A Peierls distortion of the Hubbard model of poly(p-phenylene vinylene)

An infinite chain of C8H6 units is modelled by one π orbital on each of the sites A, B, C, D, E, F, G, L (carbon). Each cell's bonds, with the far end's cell offset in brackets, are of four types:
  α: G–L, with t = 2.6
  β: A–B, A–F, C–D, D–E, with t = 2.4
  γ: B–C, E–F, with t = 2.4
  δ: D–G, L–A(1), with t = 2.2
Coordination numbers are 3 for A and D, and 2 for B, C, E, F, G and L.

  H = −Σ_bonds t T_ij + Σ_sites (U/2) q_i²,

with T_ij = Σ_σ (c†_iσ c_jσ + h.c.) and q_i = n_i − 1. Here U = 8. Energies are in eV. There is n = 1 electron per site, and e is the ground-state energy per site. A static distortion multiplies t by 1 + u on A–B and C–D, and by 1 − u on A–F and D–E, at an elastic cost Ku² per site, with |u| ≤ 1. For which K does the minimum of Φ = e(u) + Ku² provably lie at u ≠ 0, and where?

Bounds on e, Φ and |u| are rounded outwards (lower ones down, upper ones up), and the limits on K down. Gaps come from the printed numbers.

Lower bounds come from Anderson's argument. In a symmetry-averaged state equivalent terms have equal means, so one cell of H has the same mean as any cluster operator h with the same total coefficient for each type of term. That mean is at least the lowest level of h over all particle numbers, or the sum of these if several clusters share h. The equivalent sites are A ~ D, B ~ C ~ E ~ F and G ~ L. At u ≠ 0 only the symmetries that keep the distortion count, so some types split. The coefficients are optimized on the sites B0 C0 D0 G0 L0 (I) and A0 B0 C0 E0 F0 (II), and then on B0 C0 D0 E0 F0 G0 L0, there with T_ij and S_i·S_j allowed on further pairs (S_i the spin at i), in 2 s a point. Sites are named by position, so B1 is site B of cell 1. Upper bounds are from matrix-product states of bond dimension up to 56. The gap between the two is given relative to the energy 1.724 that the undistorted trial state gains over uncorrelated sites, filled at random so as to minimize just the on-site terms. These have energy 0.

At u = 0, with sites numbered from 1 as listed, the coefficients on five sites round to
  h on I = −2.6 T_45 − 4.09 T_23 − 2.06 T_12 − 4.4 T_34 + 4.81 q_3² − 0.16 q_1² + 6.88 q_2² + 7.41 q_4² + 0.59 q_5².
  h on II = −5.51(T_12 + T_15)/2 − 2.74(T_23 + T_45)/2 + 3.19 q_1² + 9.04(q_2² + q_5²)/2 + 0.24(q_3² + q_4²)/2.
With 0, 1, 2, … electrons the lowest levels are about 19.53, 7.12, −2.95, −7.77, −9.87, −9.954, −9.87, −7.77, −2.95, 7.12, 19.53 on I; 12.47, 4.52, −1.92, −4.91, −6.08, −6.172, −6.08, −4.91, −1.92, 4.52, 12.47 on II. The proved minima give e ≥ [−9.9539 − 6.1723]/8 ≥ −2.016.

At u = 0.5, the coefficients on five sites round to
  h on I = −2.6 T_45 − 5.32 T_23 − 1.68 T_12 − 4.4 T_34 + 6.01 q_3² − 0.08 q_1² + 5.93 q_2² + 7.02 q_4² + 0.98 q_5².
  h on II = −1.88 T_12 − 2.4 T_15 − 0.72 T_23 − 2.4 T_45 + 1.99 q_1² + 2.19 q_2² − 0.04 q_3² + 1.38 q_4² + 6.62 q_5².
The levels are about 19.86, 6.54, −3.94, −8.72, −11.106, −11.108, −11.106, −8.72, −3.94, 6.54, 19.86 on I; 12.14, 3.72, −1.21, −3.82, −5.602, −5.605, −5.602, −3.82, −1.21, 3.72, 12.14 on II. The proved minima give e ≥ [−11.1081 − 5.6047]/8 ≥ −2.090. A separate certificate, not shown, has less rounded coefficients, and its own minima over all particle numbers give −2.089.

The table's other lower bounds, including all those on 7 sites, come from separate certificates that are not shown. Unless stated otherwise, what follows uses the better lower bound in each row.
u | lower bound, 5 sites | lower bound, 7 sites | upper bound | gap
0 | −2.016 | −1.800 | −1.724 | 4.4%
0.1 | −2.034 | −1.809 | – | –
0.2 | −2.026 | −1.834 | −1.763 | 4.1%
0.3 | −2.033 | −1.874 | −1.808 | 3.8%
0.4 | −2.055 | −1.928 | −1.867 | 3.5%
0.5 | −2.089 | −1.992 | −1.935 | 3.3%
0.6 | −2.136 | −2.066 | −2.013 | 3.1%
0.8 | −2.257 | −2.236 | −2.190 | 2.7%
1 | −2.431 | −2.431 | – | –

The lattice distorts if some trial state has Φ below the lower bound at u = 0:
  u = 0.2: −1.763 is too high
  u = 0.3: (−1.800 + 1.808)/0.3² proves it for K < 0.088
  u = 0.4: (−1.800 + 1.867)/0.4² proves it for K < 0.418
  u = 0.5: (−1.800 + 1.935)/0.5² proves it for K < 0.540
  u = 0.6: (−1.800 + 2.013)/0.6² proves it for K < 0.591
  u = 0.8: (−1.800 + 2.190)/0.8² proves it for K < 0.609
So u ≠ 0 for every K < 0.609. The bound from five sites would reach K < 0.271. If the trial energy at u = 0 were exact, the limit would be 0.975.

A symmetry reverses u, and e is concave in u since H is linear in it. So between grid points e lies above the chords of the lower bounds. At K = 0.49 the best trial state has Φ ≤ −2.190 + 0.49 × 0.8² ≤ −1.876.
range of u | slope of the chord | Φ is at least | verdict
0 to 0.1 | −0.09 | −1.805 | excluded
0.1 to 0.2 | −0.25 | −1.815 | excluded
0.2 to 0.3 | −0.4 | −1.830 | excluded
0.3 to 0.4 | −0.54 | −1.850 | excluded
0.4 to 0.5 | −0.64 | −1.870 | excluded
0.5 to 0.6 | −0.74 | −1.890 | possible
0.6 to 0.8 | −0.85 | −1.923 | possible
0.8 to 1 | −0.975 | −1.942 | possible
Solving for the crossings, and rounding outwards, leaves 0.52 ≤ |u| ≤ 1.

At K = 0.34, u = 0.8 gives Φ ≤ −1.972, which leaves 0.66 ≤ |u| ≤ 1. At K = 1, u = 0 gives Φ ≤ −1.724, which leaves |u| ≤ 0.56. At K = 3, u = 0 gives Φ ≤ −1.724, which leaves |u| ≤ 0.19.